Spin conditions in density-matrix bounds: RhCH₂⁺, (10e, 7o)

The model geometry, chosen for the triplet, is planar C2v, with these bond lengths in Å: Rh–C 1.84; each C–H 1.12. Angle: H1–C–H2 117°. H is the Coulomb Hamiltonian of 10 electrons in the 7 natural orbitals of a CASSCF/def2-SVP (core potential on Rh) solution, averaged equally over ³A₂ and ¹A₁, with 7 inner orbitals (4 a₁, 1 b₁, 2 b₂) kept full. This finite model is defined by its integrals in double precision, and its lower bounds say nothing about the continuum.

Orbitals (C2v labels; main atomic weights; outer means beyond the valence shells):
1 (b₂): Rh 4d
2 (b₁): π(Rh–C); Rh 4d 87%, C 2p 12%
3 (a₁): σ(Rh–C); C 2p 52%, Rh 4d 26%
4 (a₁), 5 (a₂): Rh 4d
6 (a₁): σ*(Rh–C); Rh 4d 65%, Rh 5s 17%
7 (a₁): partly outer

The determinant Φ with occupations |2222110⟩ and unpaired spins up lies at −148.3811 hartree. E is H's lowest triplet eigenvalue, in millihartree (mEh) from there, and −E will be called the correlation energy. How much does each way of imposing the spin tighten the lower bound, and can the bounds order the triplet and the singlet of this H?

Energy bounds are rounded outwards (lower ones down, upper ones up). The gaps and percentages that follow come from the printed numbers, and are rounded up where marked ≤.

⟨H⟩ is linear in the one- and two-electron density matrices (the moments), so its minimum under conditions that every state obeys is a lower bound, here certified in interval arithmetic. The minimizing moments are called the optimum. With annihilators a, occupations n = a†a and their total N, ⟨B†B⟩ ≥ 0 for any linear combination B of monomials aa (D), a†a† (Q) or a†a (G). For aaa (T1) or a†aa (T2), the three-electron terms cancel in ⟨B†B + BB†⟩ ≥ 0. T2′ is ⟨B†B + CC†⟩ ≥ 0, where C is of type a†aa and B adds single annihilators to it.

Full CI (55 ³A₂ functions) gives a state Ψ with the leading weights |2222110⟩ 0.986, |2202112⟩ 0.0073, |2212111⟩ 0.0026, |2202121⟩ 0.0024, |1122211⟩ 0.00036 and occupations 1.999, 1.999, 1.978, 2.000, 1.000, 1.002, 0.021. Ψ proves E ≤ −16.389 and is numerically exact, so a lower bound's gap to that is its own slack. The lowest singlet (¹A₁, led by |2222200⟩ 0.881, |2222020⟩ 0.056) is at most −1.948 and the lowest quintet (⁵B₁, led by |1222111⟩ 0.490, |2121211⟩ 0.356) is at most 482.0.

With only ⟨X(N − 10)⟩ = 0, for X = 1 or a†a, every spin is admitted. ⟨X(S_z − 1)⟩ = 0 admits every S ≥ 1. ⟨S²⟩ = 2 on spin-averaged moments admits mixtures, such as 2/3 singlet and 1/3 quintet (2/3×0 + 1/3×6 = 2). Those trial states give 2/3×(−1.948) + 1/3×482.0 ≈ 159.4, which is above E, so this mixture does no harm. One can also fix ⟨S²⟩ together with any S_z of the triplet. In the top component, S_z = 1, which is Ψ's and has 6 ↑ and 4 ↓ electrons, ⟨S₋S₊⟩ = 2 − 1×2 = 0, so ⟨XS₊⟩ = 0 as well.

Lower bounds on E, with gaps over the correlation energy (– was not run):
imposed | moments | DQG | DQG+T1 | DQG+T1+T2′ | seconds | ⟨S²⟩ at DQG
no spin | 215 | −19.44 (19%) | −17.714 (8.1%) | −16.424 (0.21%) | 0.2/0.3/1.3 | 1.97
S², averaged | 215 | −19.39 (18%) | −17.412 (6.2%) | −16.423 (0.21%) | 0.1/0.3/1.3 | 2.00
S_z = 1 alone | 513 | −16.429 (0.24%) | −16.406 (0.10%) | – | 0.4/0.8 | 2.00
S², S_z = 0 | 513 | −19.17 (17%) | −17.353 (5.9%) | – | 0.4/0.8 | 2.00
S², S_z = 1, S₊ | 513 | −16.428 (0.24%) | −16.406 (0.10%) | −16.390 (≤ 0.0062%) | 0.5/0.8/5.2 | 2.00

The top component closes 99% of the averaged DQG gap. In a true triplet, the projection theorem gives that component's n↑, n↓ = n/2 ± 1/2 ⟨s·S⟩ for an orbital with occupation n and spin s. At the DQG optima (uncertified):
orbital | n↑, n↓ in Ψ | top component | averaged n | averaged ⟨s·S⟩ | implied n↑, n↓
1 | 1.000, 1.000 | 1.000, 1.000 | 1.995 | 0.001 | 0.998, 0.997
2 | 1.000, 1.000 | 1.000, 1.000 | 1.995 | 0.000 | 0.998, 0.998
3 | 0.989, 0.989 | 0.989, 0.989 | 1.974 | 0.004 | 0.989, 0.985
4 | 1.000, 1.000 | 1.000, 0.999 | 1.992 | 0.006 | 0.999, 0.993
5 | 1.000, 0.001 | 1.000, 0.001 | 1.014 | 0.992 | 1.003, 0.011
6 | 0.999, 0.004 | 0.999, 0.004 | 1.005 | 0.992 | 0.999, 0.007
7 | 0.013, 0.008 | 0.013, 0.008 | 0.025 | 0.005 | 0.015, 0.010
No triplet has n₅↑ = 1.003.

Even in the top component, the DQG optimum violates T1, for example on orbitals 1 [Rh 4d], 2 [π(Rh–C)], 4, 5 [Rh 4d] and 6 [σ*(Rh–C)]. Take B₁ = a₄↓a₂↓a₁↓ and B₂ = a₆↓a₅↓a₄↓ (braces are anticommutators).
rounded mean of | Ψ | DQG
{B₁†, B₁} = n₁↓n₂↓n₄↓ + (1−n₁↓)(1−n₂↓)(1−n₄↓) = 1 − n₁↓ − n₂↓ − n₄↓ + n₁↓n₂↓ + n₁↓n₄↓ + n₂↓n₄↓ | 0.99920 | 0.99854
{B₂†, B₂} = n₄↓n₅↓n₆↓ + (1−n₄↓)(1−n₅↓)(1−n₆↓) | 0.00019 | 0.00016
{B₁†, B₂} = [n₄↓ + (1−n₄↓)]a†₁↓a†₂↓a₆↓a₅↓ = a†₁↓a†₂↓a₆↓a₅↓ | −0.00943 | −0.01401
In the last column the cross term's size exceeds the Cauchy–Schwarz limit √(0.99854×0.00016) = 0.01264. For B = B₁ + 56B₂, ⟨B†B + BB†⟩ = 0.99854 + 3136×0.00016 − 112×0.01401 = −0.06882, against 0.53888 in Ψ. Alone, this 2×2 block gains next to nothing.

There too, the DQG optimum violates T2, for example on orbitals 1 [Rh 4d], 2 [π(Rh–C)], 5 [Rh 4d] and 7 [partly outer]. Take B₁ = a†₇↑a₂↓a₁↓ and B₂ = a†₂↑a₅↓a₂↓.
rounded mean of | Ψ | DQG
{B₁†, B₁} = n₁↓n₂↓(1−n₇↑) + (1−n₁↓)(1−n₂↓)n₇↑ = n₇↑ + n₁↓n₂↓ − n₁↓n₇↑ − n₂↓n₇↑ | 0.98660 | 0.98653
{B₂†, B₂} = (1−n₂↑)n₂↓n₅↓ + n₂↑(1−n₂↓)(1−n₅↓) | 0.00019 | 0.00012
{B₁†, B₂} = [n₂↓ + (1−n₂↓)]a†₁↓a†₂↑a₇↑a₅↓ = a†₁↓a†₂↑a₇↑a₅↓ | 0.01351 | 0.01391
In the last column the cross term's size exceeds the Cauchy–Schwarz limit √(0.98653×0.00012) = 0.01088. For B = B₁ − 52B₂, ⟨B†B + BB†⟩ = 0.98653 + 2704×0.00012 − 104×0.01391 = −0.13563, against 0.09532 in Ψ. Alone, this 2×2 block gives E ≥ −16.426, closing 5.1% of the gap.

With averaged moments, the DQG optimum violates T1, for example on orbitals 3 [σ(Rh–C)], 6 [σ*(Rh–C)] and 7 [partly outer]. Take B₁ = a₇↓a₇↑a₆↑ and B₂ = a₇↑a₃↓a₃↑.
rounded mean of | averaged Ψ | DQG
{B₁†, B₁} = n₆↑n₇↑n₇↓ + (1−n₆↑)(1−n₇↑)(1−n₇↓) = 1 − n₆↑ − n₇↑ − n₇↓ + n₆↑n₇↑ + n₆↑n₇↓ + n₇↑n₇↓ | 0.4970 | 0.5008
{B₂†, B₂} = n₃↑n₃↓n₇↑ + (1−n₃↑)(1−n₃↓)(1−n₇↑) | 0.0017 | 0.0002
{B₁†, B₂} = −[n₇↑ + (1−n₇↑)]a†₆↑a†₇↓a₃↓a₃↑ = −a†₆↑a†₇↓a₃↓a₃↑ | −0.0251 | −0.0299
In the last column the cross term's size exceeds the Cauchy–Schwarz limit √(0.5008×0.0002) = 0.0100. For B = B₁ + 11B₂, ⟨B†B + BB†⟩ = 0.5008 + 121×0.0002 − 22×0.0299 = −0.1328, against 0.1505 in the averaged Ψ.

The singlet is bounded with averaged moments and ⟨S²⟩ = 0. With the top component's bounds and the two trial energies, that encloses its height above the triplet.
conditions | singlet ≥ | at least | at most
DQG | −3.730 | −3.730 − (−16.389) = 12.659 | −1.948 − (−16.428) = 14.480
DQG+T1 | −2.720 | −2.720 − (−16.389) = 13.669 | −1.948 − (−16.406) = 14.458
DQG+T1+T2′ | −1.979 | −1.979 − (−16.389) = 14.410 | −1.948 − (−16.390) = 14.442
DQG proves that the triplet is the lower of the two in these orbitals, and the last rung pins the splitting to a width of 0.032, or 0.22% of the trial energies' difference.